Moment bounds for ions of spin 1 and 3/2 joined by a ligand at 150°

The cluster has seven orbitals and nine electrons, with model parameters in eV:
- ion A: orbitals d₁ and d₂ at ε = −1; U = 3, J = 0.5
- ligand L: orbitals x and y at ε = −6; U = 4, J = 1.2
- ion B: orbitals d₁, d₂ and d₃ at ε = −3; U = 3, J = 0.5
Each atom has Σ εᵢnᵢ + U Σ nᵢ↑nᵢ↓, plus Kanamori's (U − 5J/2)nᵢnⱼ − 2J Sᵢ·Sⱼ + J(c†ᵢ↑c†ᵢ↓cⱼ↓cⱼ↑ + h.c.) for each pair of its orbitals. The hopping −t Σσ (c†ᵢσ cⱼσ + h.c.) has t = 0.77 for A(d₁)–L(x); t = −0.77 for B(d₁)–L(x); t = 0.21 for A(d₁)–L(y) and B(d₁)–L(y).

E(S) is this finite model's lowest energy with total spin S, measured from −17 eV, the rounded minimum without hopping. Do high-degree operators on single atoms or bilinears between atoms give the better lower bound?

Bounds are rounded outwards (lower ones down, upper ones up). Gaps and percentages come from the printed numbers, and those marked ≤ are rounded up.

Writing n(s) for n electrons with spin s, the interacting atoms have these lowest energies at and near their fillings:
- A: 1(1/2) at −1; 2(0) at 0.5; 2(1) at −0.5; 3(1/2) at 3.5
- L: 2(0) at −9.2; 2(1) at −11.6; 3(1/2) at −12; 4(0) at −12
- B: 2(0) at −3.5; 2(1) at −4.5; 3(1/2) at −3; 3(3/2) at −4.5; 4(0) at 0.5; 4(1) at −0.5

Without hopping, a lowest state has 2(1) on A, 4(0) on L and 3(3/2) on B, at −0.5 − 12 − 4.5. With it, numerical eigenvectors give E(1/2) ≤ −0.31736, E(3/2) ≤ −0.31063 and E(5/2) ≤ −0.29903. For certified lower bounds we minimize ⟨H⟩ over symmetric moments that make ⟨X†Y⟩ positive semidefinite for X and Y in one list for the whole cluster, in a state annihilated by Σnᵢ − 9, by the total Sᶻ − S and S⁺, and by operators that lead to an impossible sector. The list always has 1, c, c† and the bilinears within each atom.

One route adds the bilinears between atoms, which gives the D, Q and G conditions. The other makes each interacting atom's density matrix positive, and adds the spin-½ parts of its cubic operators c†cc and quintic ones c†c†ccc, with adjoints, in which just one orbital, a hopping one, appears an odd number of times. For example, with A's orbitals numbered in order, the commutator of c₁↑ with that atom's energy is −c₁↑ + 3n₁↓c₁↑ + 1.5n₂↑c₁↑ + 2n₂↓c₁↑ − 0.5S⁻₂c₁↓ + 0.5c†₁↓c₂↓c₂↑. Spin dressing adds Sᶻc↑ + S⁻c↓, with an ion's spin and another atom's hopping electron.

constraints | moments for each S | seconds | E(1/2) ≥ | E(3/2) ≥ | E(5/2) ≥ | gap/|E(1/2)|
atomic density matrices | 211, 211, 211 | 1 | −0.548 | −0.433 | −0.29917 | 73%
those + cubic | 451, 451, 451 | 2.6 | −0.3253 | −0.3205 | −0.29904 | 2.5%
those + cubic + quintic | 1335, 1335, 1335 | 32 | −0.3243 | −0.3188 | −0.29904 | 2.2%
DQG | 359, 359, 359 | 1.5 | −0.3194 | −0.31064 | −0.29904 | 0.64%
DQG + atomic density matrices | 409, 409, 409 | 2.7 | −0.3193 | −0.31064 | −0.29904 | 0.61%
both routes | 1453, 1453, 1453 | 27 | −0.31827 | −0.31064 | −0.29904 | 0.29%
both + spin dressing | 1807, 1807, 1807 | 72 | −0.31754 | −0.31064 | −0.29904 | 0.057%

For the doublet, which hopping takes down to −0.317 eV, the atomic route leaves 3.4 times the gap that DQG does. The trial states put the quartet 6.73 meV above the doublet, and the table proves at least 6.72 meV. These are some uncertified optimal moments for S = 1/2, each rounded on its own, where a hop is Σσ (c†c + h.c.).

mean of | first row | with cubic | DQG | last row | trial state, symmetrized
electrons in A(d₁) | 1.000 | 1.013 | 1.037 | 1.037 | 1.037
electrons in A(d₂) | 1.028 | 1.025 | 1.000 | 1.000 | 1.000
electrons in L(x) | 1.872 | 1.924 | 1.928 | 1.929 | 1.929
electrons in L(y) | 1.999 | 1.995 | 1.996 | 1.996 | 1.996
electrons in B(d₁) | 1.000 | 1.020 | 1.038 | 1.038 | 1.038
electrons in B(d₂) | 1.050 | 1.011 | 1.000 | 1.000 | 1.000
spin squared on A | 1.962 | 1.942 | 1.947 | 1.949 | 1.949
spin squared on B | 3.565 | 3.666 | 3.675 | 3.678 | 3.678
hop A(d₁)–L(x) | 0.691 | 0.406 | 0.392 | 0.388 | 0.387
hop A(d₁)–L(y) | 0.015 | 0.095 | 0.084 | 0.086 | 0.086
hop L(x)–B(d₁) | −0.690 | −0.401 | −0.392 | −0.387 | −0.387
hop L(y)–B(d₁) | 0.015 | 0.093 | 0.084 | 0.086 | 0.086
spin product of A and B | −2.339 | −2.406 | −2.413 | −2.416 | −2.417

Scaling every hopping changes the comparison as follows, leaving out S = 5/2 (within 1 meV throughout).

S | factor | E(S) ≤ | with cubic | gap | DQG | gap
1/2 | 0.25 | −0.019902 | −0.019942 | 0.20% | −0.019913 | ≤0.06%
1/2 | 0.5 | −0.07956 | −0.08015 | 0.74% | −0.07971 | 0.19%
1/2 | 2 | −1.2458 | −1.3253 | 6.4% | −1.2645 | 1.5%
1/2 | 4 | −4.4190 | −4.711 | 6.6% | −4.4658 | 1.1%
3/2 | 0.25 | −0.019871 | −0.019924 | 0.27% | −0.019873 | ≤0.02%
3/2 | 0.5 | −0.079087 | −0.07985 | 0.96% | −0.079088 | ≤0.01%
3/2 | 2 | −1.18706 | −1.2762 | 7.5% | −1.18708 | ≤0.01%
3/2 | 4 | −4.33418 | −4.538 | 4.7% | −4.33420 | ≤0.01%